Second-order bounds on the number of promoted electrons in 1H-azepine

1H-Azepine, C₆H₇N, is the planar ring NH–CH–CH–CH–CH–CH–CH, numbered 1 to 7 in that order. The ring atoms lie on a circle in the yz plane, with z pointing from its centre to N1 and numbers increasing from +z towards +y, and outside bonds are radial. Its bonds, and their symmetric copies, are N1–C2 = 1.39, C2–C3 = 1.35, C3–C4 = 1.48, C4–C5 = 1.35, N–H = 1.01 and C–H = 1.09 Å. Ĥ is the Coulomb Hamiltonian of 8 π electrons (42 more are frozen) in 7 orbitals: π₁² π₂² π₃² π₄² of Hartree–Fock (RHF) in cc-pVDZ, and the 3 virtual π combinations closest to the STO-3G space. Its rounded integrals define a finite-basis problem, not the continuum one. Energies are in Eh, with totals counted from E(RHF) = −285.686 Eh. The Fock levels are π₁ −0.548 (53% on N1), π₂ −0.412 (32% each on C4 and C5), π₃ −0.385 (26% each on C3 and C6), π₄ −0.237 (20% on N1), π₅ 0.181 (21% each on C2 and C7), π₆ 0.365 (25% each on C2 and C7) and π₇ 0.421 (29% each on C4 and C5). Percentages are uncertified weights of orbitals on atoms and, below, of vectors in excitations i → a of the RHF determinant (only the largest are listed).

ψ is the lowest of 254 ¹A₁ states (in C₂v), and A is the number of promoted electrons, the total occupation of the orbitals that RHF leaves empty. Operators are projected on these states. Enclose ⟨A⟩ in ψ with a width quadratic in the error of the trial states φ: the normalized Møller–Plesset wavefunctions through a given order. A sharp floor under the second level may be used. Bounds are rounded outwards. Widths are taken from the printed bounds; other table entries, intermediate steps and diagnostics use unrounded values.

As exceptions, shares of the width and ratios quoted in the text come from the printed numbers. The bound s on the sine of φ's angle to ψ is rounded up.

The one-electron matrix of A has the rounded eigenvalues 0 (×4), 1 (×3). Filling the unrounded ones from either end with 4 pairs gives A₋ = 0 ≤ A ≤ A₊ = 6. The second ¹A₁ level (65% π₄² → π₅²), rounded down, is β = 0.201. A verified Cholesky factorization of Ĥ − β plus a rank-one term proves that only ψ lies below it (this step needs the whole matrix, and is not timed below). Let E and a be the means in φ, r = (Ĥ − E)φ, σ = ‖r‖ and f = (A − a)φ. By Temple and Eckart, the sine of φ's angle to ψ is at most s = σ/√(σ² + (β − E)²).

For x ⊥ φ, subtracting [Ĥ, |x⟩⟨φ| − |φ⟩⟨x|] from A leaves ⟨A⟩ unchanged since ψ is an eigenstate (the hypervirial theorem). In φ, the mean becomes a′ = a − 2⟨r, x⟩ and the spread ρ = ‖f − Kx‖, where K is Ĥ − E projected off φ. Splitting ψ along and across φ then puts ⟨A⟩ between a′ ∓ 2sρ + s²(A∓ − a′ ∓ 2σ‖x‖), and solving Kx ≈ f removes the term linear in s.

Order 4 has E = −0.0765 and σ = 0.01692, so s = 0.01692/√(0.01692² + 0.2775²) ≈ 0.0609. It has a = 0.1891, ‖f‖ = 0.5976 and ⟨r, f⟩ = −0.00507. On f, K has mean 0.75881 and root mean square 0.78978, so the best multiple is x = (0.75881/0.78978²) f = 1.22 f, with ρ = 0.5976×√(1 − (0.75881/0.78978)²) ≈ 0.166. With x minimizing ρ among m vectors f, Kf, …:
m | ms | ρ | ‖x‖ | a′ | 2sρ | lower | upper
0 | – | 0.598 | 0 | 0.1891 | 0.0727 | 0.11 | 0.29
1 | 1 | 0.166 | 0.727 | 0.2015 | 0.0202 | 0.180 | 0.244
2 | 6 | 0.0869 | 0.829 | 0.2049 | 0.0106 | 0.193 | 0.238
4 | 10 | 0.0319 | 0.911 | 0.2066 | 0.00388 | 0.201 | 0.233
8 | 14 | 0.00351 | 0.942 | 0.2074 | 0.000427 | 0.206 | 0.230
16 | 20 | 2.14×10⁻⁵ | 0.943 | 0.2074 | 2.60×10⁻⁶ | 0.206 | 0.229

At m = 8 the bounds are 0.2074 − 0.000427 − 0.00370×(0.207 + 0.032) and 0.2074 + 0.000427 + 0.00370×(5.793 + 0.032). The two terms in ρ are then 3.6% of the width, against 81% at m = 0. The last x is 26% π₄² → π₅², 16% π₃ π₄ → π₅ π₆ and 12% π₂ π₄ → π₅ π₇, and its largest contributions to a′ − a are 0.0035 (π₄² → π₅²), 0.0018 (π₃ π₄ → π₅ π₆) and 0.0015 (π₂ π₄ → π₅ π₇).

Diagonalization gives 0.20883, from which these errors are counted. Each row uses the first m within 15% of its best width, and the last column divides its width by 0.209, the distance from RHF's 0 to the uncertified true 0.209 (A₋ or A₊ marks a bound no better than that):
φ | dimension | σ | s | error of a | of the last a′ | width at m = 0 | m used | lower | upper | relative width
RHF | 1 | 0.244 | 0.772 | −0.21 | −0.21 | 3.6 | 0 | A₋ | 3.6 | 17
order 1 | 49 | 0.107 | 0.378 | −0.14 | −0.048 | 1.2 | 2 | 0.07 | 1.05 | 4.7
order 2 | 218 | 0.0556 | 0.199 | −0.078 | −0.014 | 0.57 | 4 | 0.17 | 0.44 | 1.3
order 3 | 254 | 0.0307 | 0.111 | −0.040 | −0.0045 | 0.33 | 8 | 0.200 | 0.277 | 0.37
order 4 | 254 | 0.0169 | 0.0609 | −0.020 | −0.0014 | 0.18 | 8 | 0.206 | 0.230 | 0.11
order 6 | 254 | 0.00500 | 0.0180 | −0.0045 | −0.00016 | 0.048 | 8 | 0.2084 | 0.2107 | 0.011
order 8 | 254 | 0.00153 | 0.00551 | −0.00099 | −2.1×10⁻⁵ | 0.015 | 16 | 0.20879 | 0.20899 | 0.00096

For RHF the commutator gains less than 15%. From order 1 to order 8, s falls 69-fold, the plain width 80-fold and the corrected one 4900-fold. Every other configuration has A ≥ 1, so the RHF determinant has a weight of at least 0.79101 in ψ. The largest changes of occupation from RHF are π₃ −0.062, π₄ −0.082, π₅ +0.100, π₆ +0.057 and π₇ +0.051 (uncertified).